Raising a lower bound with T1 and T2 operators, a few at a time: two C–N π bonds of formyl cyanide

Formyl cyanide (C₂HNO, SMILES O=CC#N, with its heavy atoms numbered from the left). It lies in the xy plane. Bond lengths in Å: C3–N 1.15. We keep 4 electrons in 4 localized RHF/6-31G orbitals, and freeze the other 24. Filled in the mean field: 1 = πz(C3–N), 2 = π(C3–N). Empty: 3 = πz*(C3–N), 4 = π*(C3–N).

Let a_p and b_p remove an up and a down electron from orbital p, and E_pq = a_p†a_q + b_p†b_q. Then H = Σ h_pq E_pq + ½ Σ (pq|rs) (E_pq E_rs − δ_qr E_ps) is defined by these rounded integrals, with h_pq = h_qp and (pq|rs) = (qp|rs) = (rs|pq). Any others are set to zero. That can drop small repulsion integrals, apart from their mean field, which we add to h. With that and the rounding, this H is only a model of the active space. Energies are in millihartree.
h11 = −1974, h22 = −1984, h33 = −1604, h44 = −1591, h13 = 84, h24 = 76
(11|11) = 509, (11|22) = 475, (11|33) = 525, (11|44) = 487, (22|22) = 524, (22|33) = 493, (22|44) = 532, (33|33) = 564, (33|44) = 519, (44|44) = 565
(12|12) = 20, (13|13) = 158, (14|14) = 16, (23|23) = 16, (24|24) = 161, (34|34) = 22
(11|13) = −22, (11|24) = −20, (22|13) = −32, (22|24) = −36, (33|13) = −32, (33|24) = −30, (44|13) = −19, (44|24) = −20
(12|23) = −2, (12|34) = 19, (13|24) = 128, (14|23) = 16, (23|34) = −2

E₀ is the lowest energy of this finite-basis H for N↑ = 2 up and N↓ = 2 down electrons. Write u_p = a_p†a_p and d_p = b_p†b_p for the occupations. ⟨H⟩ is linear in the moments, the expectation values of normal-ordered products, which make up the reduced density matrices (RDMs). As H is real, we can take the state to be real, so that a product and its adjoint have the same moment. We also average every state over exchanging up and down, so that ⟨d1⟩ = ⟨u1⟩ and so on. Minimizing ⟨H⟩ over all values of the moments that meet a chosen set of necessary conditions is a semidefinite program, and gives a lower bound (the variational 2-RDM method, or bootstrap).

The N-representability conditions that we impose are:
- Sum rules: ⟨(N↑ − 2)X⟩ = ⟨(N↓ − 2)X⟩ = 0, where X is 1, a_p†a_q or b_p†b_q.
- The square O†O has ⟨O†O⟩ ≥ 0 for every real combination O of the operators in a chosen basis, so that their moment matrix ⟨A†B⟩ is positive semidefinite. It has a block for each way of changing N↑ and N↓, up to exchanging them: a†a (with b†b and 1), a†b, aa, ba, a†a†, a†b†, a and a†. Complete blocks give the P (pair), Q (hole pair) and G (particle–hole) conditions.

For a cubic operator O, the three-body terms cancel in the anticommutator {O†, O} = O†O + OO†, which we take as its square. So ⟨{O†, O}⟩ ≥ 0 is one more condition on the same moments (Erdahl). Cubic operators in the basis get blocks of their own, with entries ⟨{A†, B}⟩. The blocks are a†aa (with b†ba) and b†aa, which if complete give the T2 condition, and aaa and baa, which give T1.

This H is small enough to diagonalize, so we do that first. To make a trial state, we take the main kets of the exact lowest state, and optimize and round their amplitudes. This trial state, which we don't normalize, gives an upper bound. In its kets, pq creates the singlet pair a_p†b_q† + a_q†b_p†, and pp creates a_p†b_p†.
ψ = 500|11 22⟩ − 70|11 44⟩ − 69|22 33⟩ − 29|13 24⟩ + 22|33 44⟩ + 15|12 34⟩ − 10|11 33⟩ − 10|22 44⟩ + 4|11 24⟩ − 4|13 22⟩
Its energy is U ≈ −5104.490, and its correlation energy, counted from its first ket, is 81. The orbitals hold 1.94, 1.94, 0.06 and 0.06 electrons. By the gap we mean U minus the lower bound, and by a gain or loss a rise or fall of the lower bound. We also use E₀ to judge our progress and decide when to stop.

We start with every linear and quadratic operator in the basis. The bound is then −5107.144.

At each step we look for single operators or small groups that would rule out the current minimizer, and shortlist them, mainly by cheap estimates that use ψ. We try each candidate by solving again, and keep the one that raises the bound most per operator. Those that we show or work through are picked afterwards: the winner, and a sample that favours large gains and violations. Choices are made before rounding, and ties or very near ties are broken arbitrarily. Gains, losses and computed bounds follow from the rounded gaps, so a very small gain or loss shows as zero. Moments, matrix entries, weights and other diagnostics are each rounded from unrounded values, so they can disagree in the last digits, or show as zero when small. Numbers are computed in floating point unless they are called proved. Proved bounds are rounded outwards, and the windows between them come from the printed numbers, as do percentages. By the minimizer we mean the optimal moments, taken near their analytic centre if they aren't unique.

The dual solution is a certificate: it writes ⟨H⟩ as the bound plus nonnegative terms, such as weighted squares. A term's slack is its value in ψ, so the slacks add up to the gap and show where the bound, or ψ, falls short. In a tight certificate, an operator's square can therefore have a large weight only if the operator nearly annihilates ψ. A certificate's split into squares isn't unique, so squares that we quote in different places can come from different splits.

Step 1. The gap is 2.654. We try 28 candidates, and show 5.
Terms with most slack, taking at most one from each block: the square of a2†a4 + b2†b4 + 0.97 a1†a3 + 0.97 b1†b3 + … with weight 206 has 1.2.
Gains from some candidates: b1†a3a1, b2†a4a1, b2†a3a2, b4†a3a2 and b4†a4a3 → 0.324; b2†a2a1 and b3†a3a1 → 0.012; b4a2a1, b2a4a1, b2a3a2 and b1a4a2 → 0.231; b2a3a1 and b2a4a2 → 0.028; b3a4a2 and b2a4a3 → 0.012.
A larger group can help where its members can't. So when progress is slow, we may also add many of a block's operators at once, and repeatedly drop those that the certificate needs least. Of the groups along the way that are small enough for one step (never over 14) and keep over 15% of the gain that the pruning starts with, we take the one that gains most per operator. Blocks that are hardly violated or lack fewer than four operators are left out. A dash means that the operators added gain too little to be worth pruning, or that pruning left no such group. In block a†aa the pruning starts from only 64 of the missing operators.
block | lowest eigenvalue if complete | missing operators | gain from all | group left by pruning | its gain | per operator
a†aa | −0.0026 | 88 | 1.860 | u2a1, u4a1, b1†b2a2, d2a1, b2†b1a2, b3†b1a3, b3†b2a4, d4a1, b4†b2a3 | 0.432 | 0.048
b†aa | −0.0014 | 24 | 0.753 | b1†a2a1, b2†a2a1, b2†a4a2, b3†a4a2, b3†a4a3, b4†a2a1, b4†a4a1, b4†a3a2, b4†a4a2 | 0.716 | 0.080
baa | −0.0014 | 24 | 0.753 | b3a2a1, b2a3a1, b3a3a1, b4a3a1, b4a4a1, b4a3a2, b1a4a3, b2a4a3, b4a4a3 | 0.716 | 0.080
We keep b1†a2a1, b2†a2a1, b2†a4a2, b3†a4a2, b3†a4a3, b4†a2a1, b4†a4a1, b4†a3a2 and b4†a4a2.

Step 2. The gap is 1.938. We try 39 candidates, and show 4.
Terms with most slack: the square of a1†a3 + b1†b3 + 0.79 a2†a4 + 0.79 b2†b4 + … with weight 233 has 1.08.
Gains from some candidates: b1†a3a2 → 0.006; b2†a3a1 → 0.009; b2a3a1 and b1a4a1 → 0.001; b4a3a1 and b4a4a2 → 0.008.
We again add many operators at once and prune them. In block a†aa the pruning starts from only 64 of the missing operators.
block | lowest eigenvalue if complete | missing operators | gain from all | group left by pruning | its gain | per operator
a†aa | −0.0019 | 88 | 1.144 | u2a1, a2†a4a3, u3a1, u4a1, d1a1, b1†b3a3, d2a1, b2†b4a3, b2†b3a4, b3†b1a3 | 0.119 | 0.012
b†aa | −0.00040 | 15 | 0.037 | – | – | –
baa | −0.00040 | 24 | 0.037 | – | – | –
We keep u2a1, a2†a4a3, u3a1, u4a1, d1a1, b1†b3a3, d2a1, b2†b4a3, b2†b3a4 and b3†b1a3.

In tables, O combines the new operators, and perhaps some already in the basis, so that its square has a negative average at the minimizer.

Step 3. The gap is 1.819. We try 46 candidates, and show 5.
Slack in each block or other part of the certificate, leaving out any that rounds to zero: a†a 0.99, a†b 0.05, aa 0.01, ba 0.17, a†a† 0.01, a†b† 0.26, a†aa 0.31, b†aa 0.02.
The minimizer has ⟨u2d4⟩ = 0.0124 (0.0109 in ψ) and ⟨a2†b3†b2a3⟩ = −0.0042 (−0.0033 in ψ; coefficient 32 in ⟨H⟩, counting every term with this moment). For A = b2†a4a2, B = b3†a4a3 and C = b1†a4a3,
⟨{A†, A}⟩ = ⟨u2⟩ + ⟨u2u4⟩ − ⟨u2d2⟩ − ⟨u2d4⟩ = 0.002146
⟨{A†, B}⟩ = −⟨a2†b3†b2a3⟩ = 0.004152, ⟨{B†, B}⟩ = ⟨u3⟩ + ⟨u3u4⟩ − ⟨u3d3⟩ − ⟨u3d4⟩ = 0.00804
⟨{A†, C}⟩ = −⟨a1†b2†b3a2⟩ = −0.0004, ⟨{B†, C}⟩ = ⟨a1†a3⟩ − ⟨d3a1†a3⟩ − ⟨d4a1†a3⟩ = −0.0128, ⟨{C†, C}⟩ = ⟨u1⟩ − ⟨u1d3⟩ − ⟨u1d4⟩ + ⟨u3u4⟩ = 0.94
So O = A − 0.5B − 0.007C has ⟨{O†, O}⟩ = −0.000034, against 0.000011 in ψ.
Adding b1†a4a3 gains 0.007.
Other candidates:
add | O | ⟨{O†, O}⟩ | in ψ | gain
b1†b4a4 | (no short one found with round coefficients and a sizeable violation) | – | – | 0.147
b1†a3a2 | b4†a4a2 − 0.9 b3†a4a3 + 0.7 b1†a2a1 + 0.5 b1†a3a2 | −0.00086 | 0.00052 | 0.018
b3†a4a1 | b2†a4a2 − 0.9 b1†a2a1 − 0.7 b3†a4a3 − 0.4 b3†a4a1 | −0.00076 | 0.00013 | 0.018
b3a3a1, b3a4a2 | b3a3a1 + 0.7 b3a4a2 | −0.00016 | 0.000002 | 0.013
We keep b1†b4a4, which takes two electrons from π*(C3–N) and puts one into πz(C3–N).

Step 4. The gap is 1.672. We try 45 candidates, and show 6.
The minimizer has ⟨u3⟩ = 0.0328 (0.0314 in ψ). For A = b2a3a1 and B = b1a4a1,
⟨{A†, A}⟩ = 1 − ⟨u1⟩ − ⟨u2⟩ − ⟨u3⟩ + ⟨u1u3⟩ + ⟨u1d2⟩ + ⟨u2d3⟩ = 0.00192
⟨{A†, B}⟩ = ⟨a1†b4†b3a2⟩ = −0.00917, ⟨{B†, B}⟩ = 1 − 2⟨u1⟩ − ⟨u4⟩ + ⟨u1u4⟩ + ⟨u1d1⟩ + ⟨u1d4⟩ = 0.0375
So O = A + 0.24B has ⟨{O†, O}⟩ = −0.00032, against 0.000025 in ψ.
Adding b2a3a1 and b1a4a1 gains 0.030, though neither helps alone.
Other candidates:
add | O | ⟨{O†, O}⟩ | in ψ | gain
a4†a3a2, b4†b3a2 | (no short one found with round coefficients and a sizeable violation) | – | – | 0.208
b1†a4a1 | b2†a4a2 + 0.4 b1†a4a1 | −0.00032 | 0.000060 | 0.030
b1†a3a2 | b2†a4a2 − 0.24 b1†a3a2 | −0.00032 | 0.000025 | 0.044
b3†a4a1 | b4†a4a2 + 0.6 b2†a4a2 − 0.3 b3†a4a1 − 0.3 b3†a4a3 | −0.00054 | 0.00022 | 0.018
b4†a3a1 | b4†a3a1 + 0.6 b4†a4a2 | −0.00023 | 0.000008 | 0.020
We keep a4†a3a2 and b4†b3a2. To see why a4†a3a2 and b2†b4a3 go together, note that (a4†a3a2)†|11 44⟩ = −(b2†b4a3)†|11 22⟩. These kets have amplitudes −70 and 500 in ψ, so they cancel in the adjoint of a4†a3a2 − 0.14 b2†b4a3. Its square averages to 0.031 in ψ, against 0.051 for a4†a3a2 alone. The new certificate has a4†a3a2 in the square of u3a1 + 0.97 u4a1 + 0.61 a4†a3a2 + 0.36 u2a1 − 0.2 b2†b4a3 + …, with weight 182, and its cross terms with a4†a3a2 supply −86 of the coefficient −436 of ⟨a1†a4†a3a2⟩ in ⟨H⟩.

Step 5. The gap is 1.464. We try 48 candidates, and show 12.
(a) The minimizer has ⟨u4⟩ = 0.0329 (0.0319 in ψ). For A = b4a4a2 and B = b1a4a3,
⟨{A†, A}⟩ = 1 − ⟨u2⟩ − 2⟨u4⟩ + ⟨u2u4⟩ + ⟨u2d4⟩ + ⟨u4d4⟩ = 0.00038
⟨{A†, B}⟩ = ⟨a1†b3†b2a4⟩ = −0.00229, ⟨{B†, B}⟩ = 1 − ⟨u1⟩ − ⟨u3⟩ − ⟨u4⟩ + ⟨u1d3⟩ + ⟨u1d4⟩ + ⟨u3u4⟩ = 0.0073
So O = A + 0.3B has ⟨{O†, O}⟩ = −0.00034, against 0.000018 in ψ.
Adding b4a4a2 and b1a4a3 gains 0.022, though neither helps alone.
(b) The minimizer has ⟨a1†b4†b2a3⟩ = 0.0167 (0.0151 in ψ; coefficient 512 in ⟨H⟩) and ⟨d1a1†a3⟩ = −0.013 (−0.009 in ψ; coefficient −88 in ⟨H⟩). For A = b3†a4a3, B = b2†a4a2, C = b1†a3a2 and D = b1†a2a1,
⟨{A†, A}⟩ = ⟨u3⟩ + ⟨u3u4⟩ − ⟨u3d3⟩ − ⟨u3d4⟩ = 0.0070
⟨{A†, B}⟩ = −⟨a2†b3†b2a3⟩ = 0.00344, ⟨{B†, B}⟩ = ⟨u2⟩ + ⟨u2u4⟩ − ⟨u2d2⟩ − ⟨u2d4⟩ = 0.0017
⟨{A†, C}⟩ = ⟨a1†b4†b2a3⟩ = 0.0167, ⟨{B†, C}⟩ = −⟨a1†b4†b3a2⟩ = 0.0088, ⟨{C†, C}⟩ = ⟨u1⟩ − ⟨u1d2⟩ − ⟨u1d3⟩ + ⟨u2u3⟩ = 0.0391
⟨{A†, D}⟩ = 0, ⟨{B†, D}⟩ = ⟨a1†b2†b1a4⟩ = −0.0001, ⟨{C†, D}⟩ = ⟨d1a1†a3⟩ − ⟨u2a1†a3⟩ = −0.0040, ⟨{D†, D}⟩ = ⟨u1⟩ + ⟨u1u2⟩ − ⟨u1d1⟩ − ⟨u1d2⟩ = 0.007
So O = A + 0.9B − 0.6C − 0.3D has ⟨{O†, O}⟩ = −0.0017, against 0.00032 in ψ.
Adding b1†a3a2 gains 0.065.
(c) The minimizer has ⟨u3d3⟩ = 0.0213 (0.0201 in ψ) and ⟨a1†b4†b3a2⟩ = −0.0088 (−0.0078 in ψ; coefficient 76 in ⟨H⟩). For A = b3†a3a1 and B = b4†a3a2,
⟨{A†, A}⟩ = ⟨u3⟩ + ⟨u1u3⟩ − ⟨u1d3⟩ − ⟨u3d3⟩ = 0.00170
⟨{A†, B}⟩ = −⟨a1†b4†b3a2⟩ = 0.00879, ⟨{B†, B}⟩ = ⟨u4⟩ + ⟨u2u3⟩ − ⟨u2d4⟩ − ⟨u3d4⟩ = 0.0387
So O = A − 0.2B has ⟨{O†, O}⟩ = −0.00027, against 0.000012 in ψ.
Adding b3†a3a1 gains 0.054.
Gains from other candidates: b1†b2a2 → 0.036; b2†b1a2 → 0.015; d4a1 → 0.044; d4a3 → 0.015; b4†b1a4 → 0.030; b1†a4a2 → 0.005; b3†a2a1 → 0.004; b3†a3a2 → 0.004; b4†a3a1 → 0.033.
We keep b1†a3a2, which takes two electrons from π(C3–N) and πz*(C3–N) and puts one into πz(C3–N). The new certificate has b1†a3a2 in the square of b3†a4a3 + 0.97 b2†a4a2 − 0.64 b1†a3a2 − 0.11 b1†a2a1 + …, with weight 69.

Step 6. The gap is 1.399. We try 42 candidates, and show 4.
Terms with most slack: the square of a2†a4 + b2†b4 + 0.89 a1†a3 + 0.89 b1†b3 + … with weight 155 has 0.74; the square of u4a1 + 0.98 u3a1 + 0.66 a4†a3a2 − 0.54 d1a1 + … with weight 202 has 0.26; the square of a2†b2† + 0.15 a4†b4† + 0.08 a1†b1† + 0.03 a3†b3† + … with weight 319 has 0.18.
Gains from some candidates: a4†a2a1 → 0.044; b1†a4a2 and b2†a3a2 → 0.018; b2†a4a1 and b4†a4a3 → 0.029; b3†a4a1 → 0.008.
We again add many operators at once and prune them. In block a†aa the pruning starts from only 64 of the missing operators.
block | lowest eigenvalue if complete | missing operators | gain from all | group left by pruning | its gain | per operator
a†aa | −0.0031 | 75 | 0.605 | u1a3, b1†b2a2, b2†b1a2 | 0.077 | 0.026
b†aa | −0.0021 | 14 | 0.122 | b3†a2a1, b3†a4a1, b3†a3a2 | 0.074 | 0.025
baa | −0.0021 | 24 | 0.122 | b1a2a1, b4a3a1, b3a4a1, b3a3a2, b4a4a2, b1a4a3, b3a4a3 | 0.099 | 0.014
We keep a4†a2a1, which takes two electrons from πz(C3–N) and π(C3–N) and puts one into π*(C3–N).

Step 7. The gap is 1.355. We try 42 candidates, and show 7.
Slack by part: a†a 0.77, a†b 0.09, ba 0.02, a†b† 0.23, a†aa 0.23, b†aa 0.02.
The minimizer has ⟨u3⟩ = 0.0329 (0.0314 in ψ) and ⟨u4⟩ = 0.0329 (0.0319 in ψ). For A = b4a3a1 and B = b3a4a1,
⟨{A†, A}⟩ = 1 − ⟨u1⟩ − ⟨u3⟩ − ⟨u4⟩ + ⟨u1u3⟩ + ⟨u1d4⟩ + ⟨u3d4⟩ = 0.00157
⟨{A†, B}⟩ = ⟨a3†b4†b3a4⟩ = 0.0057, ⟨{B†, B}⟩ = 1 − ⟨u1⟩ − ⟨u3⟩ − ⟨u4⟩ + ⟨u1u4⟩ + ⟨u1d3⟩ + ⟨u3d4⟩ = 0.0150
So O = A − 0.4B has ⟨{O†, O}⟩ = −0.00059, against 0.000060 in ψ.
Adding b4a3a1 and b3a4a1 gains 0.043, though neither helps alone.
Other candidates:
add | O | ⟨{O†, O}⟩ | in ψ | gain
b4†b1a4 | b4†b1a4 + 0.4 b3†b1a3 − 0.4 b4†b3a2 + 0.2 a4†a3a2 | −0.00055 | 0.00031 | 0.032
b1†a4a2 | b1†a4a2 + b2†a2a1 − 0.4 b4†a3a2 + 0.03 b4†a2a1 | −0.0020 | 0.00034 | 0.006
b2†a3a1 | b2†a3a1 + 0.1 b1†a3a2 | −0.00020 | 0.000070 | 0.020
b3†a3a2 | b4†a4a2 + 0.4 b3†a3a2 | −0.00061 | 0.000060 | 0.056
b1a3a1, b4a3a2, b3a4a2 | b3a4a2 − 0.5 b1a3a1 − 0.4 b4a3a2 | −0.00093 | 0.00031 | 0.033
b4a3a1, b3a3a2 | b4a3a1 + 0.2 b3a3a2 | −0.00033 | 0.000012 | 0.010
We keep b3†a3a2, which takes two electrons from π(C3–N) and πz*(C3–N) and puts one into πz*(C3–N).

Step 8. The gap is 1.299. We try 59 candidates, and show 8.
The minimizer has ⟨u3⟩ = 0.0327 (0.0314 in ψ). For A = b1a3a1 and B = b2a4a1,
⟨{A†, A}⟩ = 1 − 2⟨u1⟩ − ⟨u3⟩ + ⟨u1u3⟩ + ⟨u1d1⟩ + ⟨u1d3⟩ = 0.00027
⟨{A†, B}⟩ = ⟨a1†b3†b4a2⟩ = −0.0034, ⟨{B†, B}⟩ = 1 − ⟨u1⟩ − ⟨u2⟩ − ⟨u4⟩ + ⟨u1u4⟩ + ⟨u1d2⟩ + ⟨u2d4⟩ = 0.015
So O = A + 0.2B has ⟨{O†, O}⟩ = −0.00049, against 0.000013 in ψ.
Adding b1a3a1 and b2a4a1 gains 0.011, though neither helps alone.
Other candidates:
add | O | ⟨{O†, O}⟩ | in ψ | gain
b1†b2a2 | (no short one found with round coefficients and a sizeable violation) | – | – | 0.037
b1†b4a2, b1†b2a4, d4a1 | b1†b4a2 − 0.7 b1†b2a4 − 0.3 d4a1 + 0.22 u4a1 − 0.02 a4†a2a1 + 0.02 b2†b4a3 | −0.00041 | 0.0019 | 0.015
b1†a4a2 | b1†a4a2 + 0.9 b2†a2a1 − 0.3 b4†a3a2 | −0.0020 | 0.0014 | 0.008
b3†a2a1 | b3†a4a3 − 0.4 b1†a3a2 − 0.1 b1†a2a1 + 0.01 b3†a2a1 | −0.000034 | 0.00010 | 0.006
b4†a3a1 | b3†a4a3 − b4†a3a1 − 0.4 b1†a3a2 | −0.0021 | 0.00046 | 0.022
b4†a4a3 | b3†a4a2 + 0.4 b4†a4a3 − 0.3 b4†a4a1 + 0.02 b4†a2a1 | −0.00045 | 0.00054 | 0.010
b3a3a2, b4a4a2 | b4a4a2 − 0.1 b3a3a2 | −0.00023 | 0.000070 | 0.010
We keep b1†b2a2, which takes two electrons from π(C3–N) and puts one into πz(C3–N). Since b1†b2a2 puts an electron into the nearly full πz(C3–N), and its adjoint puts an electron into the nearly full π(C3–N), both nearly annihilate ψ, and its square averages to only 0.037 there. The new certificate has b1†b2a2 in the square of u3a1 + 0.52 u4a1 + 0.4 a4†a3a2 − 0.21 b1†b3a3 − 0.12 b1†b2a2 + …, with weight 242, and its cross terms with b1†b2a2 supply 12 of the coefficient 32 of ⟨a2†b2†b3a3⟩ in ⟨H⟩.

Step 9. The gap is 1.262. We try 65 candidates, and show 9.
(a) The minimizer has ⟨a1†b4†b2a3⟩ = 0.0165 (0.0151 in ψ; coefficient 512 in ⟨H⟩) and ⟨u2d3⟩ = 0.0239 (0.0219 in ψ). For A = b3†a3a2, B = b3†a4a1, C = b1†a2a1 and D = b2†a4a2,
⟨{A†, A}⟩ = ⟨u3⟩ + ⟨u2u3⟩ − ⟨u2d3⟩ − ⟨u3d3⟩ = 0.0146
⟨{A†, B}⟩ = ⟨a1†a4†a3a2⟩ = −0.02377, ⟨{B†, B}⟩ = ⟨u3⟩ + ⟨u1u4⟩ − ⟨u1d3⟩ − ⟨u3d4⟩ = 0.0392
⟨{A†, C}⟩ = ⟨a1†b3†b1a3⟩ = 0.00955, ⟨{B†, C}⟩ = −⟨a1†b4†b2a3⟩ = −0.01645, ⟨{C†, C}⟩ = ⟨u1⟩ + ⟨u1u2⟩ − ⟨u1d1⟩ − ⟨u1d2⟩ = 0.0073
⟨{A†, D}⟩ = −⟨a2†b3†b4a3⟩ = −0.00031, ⟨{B†, D}⟩ = −⟨a1†b2†b3a2⟩ = −0.0015, ⟨{C†, D}⟩ = ⟨a1†b2†b1a4⟩ = −0.0002, ⟨{D†, D}⟩ = ⟨u2⟩ + ⟨u2u4⟩ − ⟨u2d2⟩ − ⟨u2d4⟩ = 0.0019
So O = A + 0.9B + 0.8C + 0.7D has ⟨{O†, O}⟩ = −0.0018, against 0.00058 in ψ.
Adding b3†a4a1 gains 0.029.
(b) The minimizer has ⟨u4⟩ = 0.0330 (0.0319 in ψ). For A = b2a4a2 and B = b3a2a1,
⟨{A†, A}⟩ = 1 − 2⟨u2⟩ − ⟨u4⟩ + ⟨u2u4⟩ + ⟨u2d2⟩ + ⟨u2d4⟩ = 0.00047
⟨{A†, B}⟩ = −⟨a1†b3†b2a4⟩ = 0.00224, ⟨{B†, B}⟩ = 1 − ⟨u1⟩ − ⟨u2⟩ − ⟨u3⟩ + ⟨u1u2⟩ + ⟨u1d3⟩ + ⟨u2d3⟩ = 0.0070
So O = A − 0.3B has ⟨{O†, O}⟩ = −0.00024, against 0.000018 in ψ.
Adding b3a2a1 and b2a4a2 gains 0.013, though neither helps alone.
Gains from other candidates: d1a3 → 0.020; d1a3 and b4†b2a3 → 0.047; d4a3 → 0.027; b1†a4a1 → 0.028; b3†a2a1 → 0.008; b4†a3a1 → 0.022; b3a4a2 and b2a4a3 → 0.005.
We keep b3†a4a1, which takes two electrons from πz(C3–N) and π*(C3–N) and puts one into πz*(C3–N). The new certificate has b3†a4a1 in the square of b3†a3a2 + 0.8 b3†a4a1 + 0.48 b1†a2a1 + 0.12 b2†a4a2 + …, with weight 76.

Step 10. The gap is 1.233. We try 46 candidates, and show 11.
(a) The minimizer has ⟨u2d3⟩ = 0.0239 (0.0219 in ψ). For A = b2†a3a1 and B = b2†a4a2,
⟨{A†, A}⟩ = ⟨u2⟩ + ⟨u1u3⟩ − ⟨u1d2⟩ − ⟨u2d3⟩ = 0.00058
⟨{A†, B}⟩ = ⟨a1†a3†a4a2⟩ = −0.00126, ⟨{B†, B}⟩ = ⟨u2⟩ + ⟨u2u4⟩ − ⟨u2d2⟩ − ⟨u2d4⟩ = 0.00193
So O = A + 0.6B has ⟨{O†, O}⟩ = −0.00024, against 0.000008 in ψ.
Adding b2†a3a1 gains 0.033.
(b) The minimizer has ⟨u2d3⟩ = 0.0239 (0.0219 in ψ). For A = b3†a4a2, B = b4†a3a2 and C = b4†a4a3,
⟨{A†, A}⟩ = ⟨u3⟩ + ⟨u2u4⟩ − ⟨u2d3⟩ − ⟨u3d4⟩ = 0.00072
⟨{A†, B}⟩ = −⟨a3†b3†b4a4⟩ = −0.00524, ⟨{B†, B}⟩ = ⟨u4⟩ + ⟨u2u3⟩ − ⟨u2d4⟩ − ⟨u3d4⟩ = 0.0390
⟨{A†, C}⟩ = −⟨a2†b4†b3a3⟩ = −0.00045, ⟨{B†, C}⟩ = −⟨u3a2†a4⟩ + ⟨d4a2†a4⟩ = −0.0033, ⟨{C†, C}⟩ = ⟨u4⟩ + ⟨u3u4⟩ − ⟨u3d4⟩ − ⟨u4d4⟩ = 0.007
So O = A + 0.14B + 0.1C has ⟨{O†, O}⟩ = −0.00010, against 0.000054 in ψ.
Adding b4†a4a3 gains 0.002.
(c) The minimizer has ⟨a1†b3†b4a4⟩ = 0.0011 (0.0002 in ψ; coefficient 0 in ⟨H⟩) and ⟨u1d4⟩ = 0.0243 (0.0225 in ψ). For A = b3†a4a3, B = b4†a3a1 and C = b1†a3a2,
⟨{A†, A}⟩ = ⟨u3⟩ + ⟨u3u4⟩ − ⟨u3d3⟩ − ⟨u3d4⟩ = 0.0069
⟨{A†, B}⟩ = ⟨a1†b3†b4a4⟩ = 0.00112, ⟨{B†, B}⟩ = ⟨u4⟩ + ⟨u1u3⟩ − ⟨u1d4⟩ − ⟨u3d4⟩ = 0.0006
⟨{A†, C}⟩ = ⟨a1†b4†b2a3⟩ = 0.0164, ⟨{B†, C}⟩ = −⟨a1†b1†b4a2⟩ = 0.0007, ⟨{C†, C}⟩ = ⟨u1⟩ − ⟨u1d2⟩ − ⟨u1d3⟩ + ⟨u2u3⟩ = 0.0392
So O = A − 0.8B − 0.4C has ⟨{O†, O}⟩ = −0.00091, against 0.00027 in ψ.
Adding b4†a3a1 gains 0.038.
Gains from other candidates: a3†a4a2 → 0.023; b1†b4a2 → 0.003; d2a3 → 0.008; b1†a3a1 → 0.001; b1†a4a1 → 0.006; b1†a4a3 → 0.027; b3†a3a1 → 0.019; b3a2a1 and b2a4a2 → 0.016.
We keep b4†a3a1, which takes two electrons from πz(C3–N) and πz*(C3–N) and puts one into π*(C3–N). Since b4†a3a1 takes an electron from the nearly empty πz*(C3–N), and its adjoint puts an electron into the nearly full πz(C3–N), both nearly annihilate ψ, and its square averages to only 0.0008 there. The new certificate has b4†a3a1 in the square of b4†a3a1 − 0.62 b3†a3a2 − 0.27 b3†a4a1 + 0.11 b4†a4a2 + …, with weight 267.

Step 11. The gap is 1.195. We try 56 candidates, and show 6.
add | O | ⟨{O†, O}⟩ | in ψ | gain
b2†b1a2 | (no short one found with round coefficients and a sizeable violation) | – | – | 0.030
b1†a4a3 | b3†a4a3 + 0.7 b3†a3a2 − 0.4 b1†a3a2 + 0.4 b3†a4a1 + 0.02 b1†a4a3 | −0.00021 | 0.000063 | 0.024
b2†a4a1, b2†a3a2, b4†a4a3 | b3†a4a2 + 0.5 b4†a4a3 + 0.4 b2†a4a1 + 0.3 b2†a3a2 + 0.2 b4†a3a2 | −0.00045 | 0.000061 | 0.002
b2†a4a1, b3†a3a1, b4†a4a3 | b3†a4a2 + 0.9 b3†a3a1 + 0.9 b4†a4a3 + 0.4 b2†a4a1 | −0.00074 | 0.000079 | 0.006
b3†a2a1 | b1†a2a1 + 0.9 b3†a4a1 + 0.8 b3†a3a2 − 0.03 b3†a2a1 | −0.00030 | 0.000089 | 0.020
b1a2a1, b3a2a1, b1a4a1 | b3a2a1 − 0.41 b1a4a1 + 0.01 b1a2a1 | −0.000082 | 0.0000039 | 0.006
We keep b2†b1a2, which takes two electrons from πz(C3–N) and π(C3–N) and puts one into π(C3–N).

Step 12. The gap is 1.165. We try 58 candidates, and show 7.
add | O | ⟨{O†, O}⟩ | in ψ | gain
d4a3 | (no short one found with round coefficients and a sizeable violation) | – | – | 0.028
b1†a4a1 | b2†a4a2 + 0.7 b1†a4a1 + 0.2 b1†a3a2 | −0.00016 | 0.000076 | 0.007
b2†a3a1 | b2†a3a1 − 0.8 b4†a4a2 + 0.4 b3†a4a3 + 0.2 b3†a4a1 | −0.00046 | 0.000027 | 0.012
b2†a4a1, b4†a4a3 | b3†a4a2 + 0.9 b4†a4a3 + 0.4 b2†a4a1 + 0.2 b4†a3a2 | −0.0011 | 0.00010 | 0.005
b3†a2a1 | b1†a2a1 + 0.9 b3†a4a1 + 0.8 b3†a3a2 − 0.03 b3†a2a1 | −0.00035 | 0.000089 | 0.018
b1a3a1, b2a4a1 | b1a3a1 + 0.2 b2a4a1 | −0.000056 | 0.000013 | 0.002
b1a3a2, b2a4a2 | b2a4a2 + 0.2 b1a3a2 | −0.000070 | 0.000013 | 0.003
We keep d4a3, which takes two electrons from πz*(C3–N) and π*(C3–N) and puts one into π*(C3–N).

Steps 13 and 14, showing only what we keep:
step | gap | add | O | ⟨{O†, O}⟩ | in ψ | gain
13 | 1.137 | b3†a2a1 | b1†a2a1 + b3†a4a1 + 0.9 b3†a3a2 − 0.03 b3†a2a1 | −0.00040 | 0.000054 | 0.022
14 | 1.115 | b4†b2a3 | (no short one found with round coefficients and a sizeable violation) | – | – | 0.021

At steps 5 and 13 we also tried adding many operators at once and pruning them, but got no better small group. With 32 operators added, the bound is −5105.584 and the gap is 1.094. We stop here, after trying two more steps and undoing them, because they gain little per operator. The first one's best candidate, u1a2, a1†a4a3, u3a2, u4a2, d1a2, b1†b4a3, b1†b3a4, d2a2, b2†b3a3, d2a4, b2†b4a4 and b4†b2a4, found by adding many operators at once and pruning them, would gain 0.190, which is only 0.016 per operator.

Gains from completing one block: a†aa → 0.300; b†aa → 0.027; aaa → 0.000; baa → 0.027.
Completing every cubic block would leave a gap of 0.794.

To see which of the first 13 choices still matter, we take each out of the final basis in turn:
operators | gain when added | loss if removed now
b1†a2a1, b2†a2a1, b2†a4a2, b3†a4a2, b3†a4a3, b4†a2a1, b4†a4a1, b4†a3a2, b4†a4a2 | 0.716 | 0.760
u2a1, a2†a4a3, u3a1, u4a1, d1a1, b1†b3a3, d2a1, b2†b4a3, b2†b3a4, b3†b1a3 | 0.119 | 0.821
b1†b4a4 | 0.147 | 0.256
a4†a3a2, b4†b3a2 | 0.208 | 0.290
b1†a3a2 | 0.065 | 0.008
a4†a2a1 | 0.044 | 0.055
b3†a3a2 | 0.056 | 0.121
b1†b2a2 | 0.037 | 0.095
b3†a4a1 | 0.029 | 0.062
b4†a3a1 | 0.038 | 0.048
b2†b1a2 | 0.030 | 0.043
d4a3 | 0.028 | 0.026
b3†a2a1 | 0.022 | 0.034

The sum-of-squares certificate for the conditions that we chose, rounded to rational numbers and verified in exact arithmetic, proves E₀ ≥ −5105.584. These are some of its main squares:
weight | operator | slack
178 | a2†a4 + b2†b4 + 0.64 a1†a3 + 0.64 b1†b3 + … | 0.67
317 | u3a1 + 0.88 u4a1 + 0.73 a4†a3a2 + 0.43 b4†b3a2 + … | 0.26
252 | b4†a3a1 − 0.32 b1†a2a1 − 0.24 b3†a3a2 − 0.17 b3†a4a1 + … | 0.0004
242 | b4†a4a2 + 0.42 b3†a3a2 + 0.1 b1†a2a1 + 0.09 b3†a4a1 + … | 0.0003
62 | b4†a4a1 + 0.97 b2†a2a1 + 0.21 b4†a3a2 + … | 0.001
50 | b1†a2a1 + 0.78 b3†a4a1 + 0.62 b3†a3a2 − 0.15 b2†a4a2 + … | 0.003

With the trial state, we have proved −5105.584 ≤ E₀ ≤ −5104.489, a window of 1.095, or 1.4% of ψ's correlation energy. Our earlier diagonalization gave E₀ ≈ −5104.512, so the lower bound is off by 1.072 and the upper by 0.023.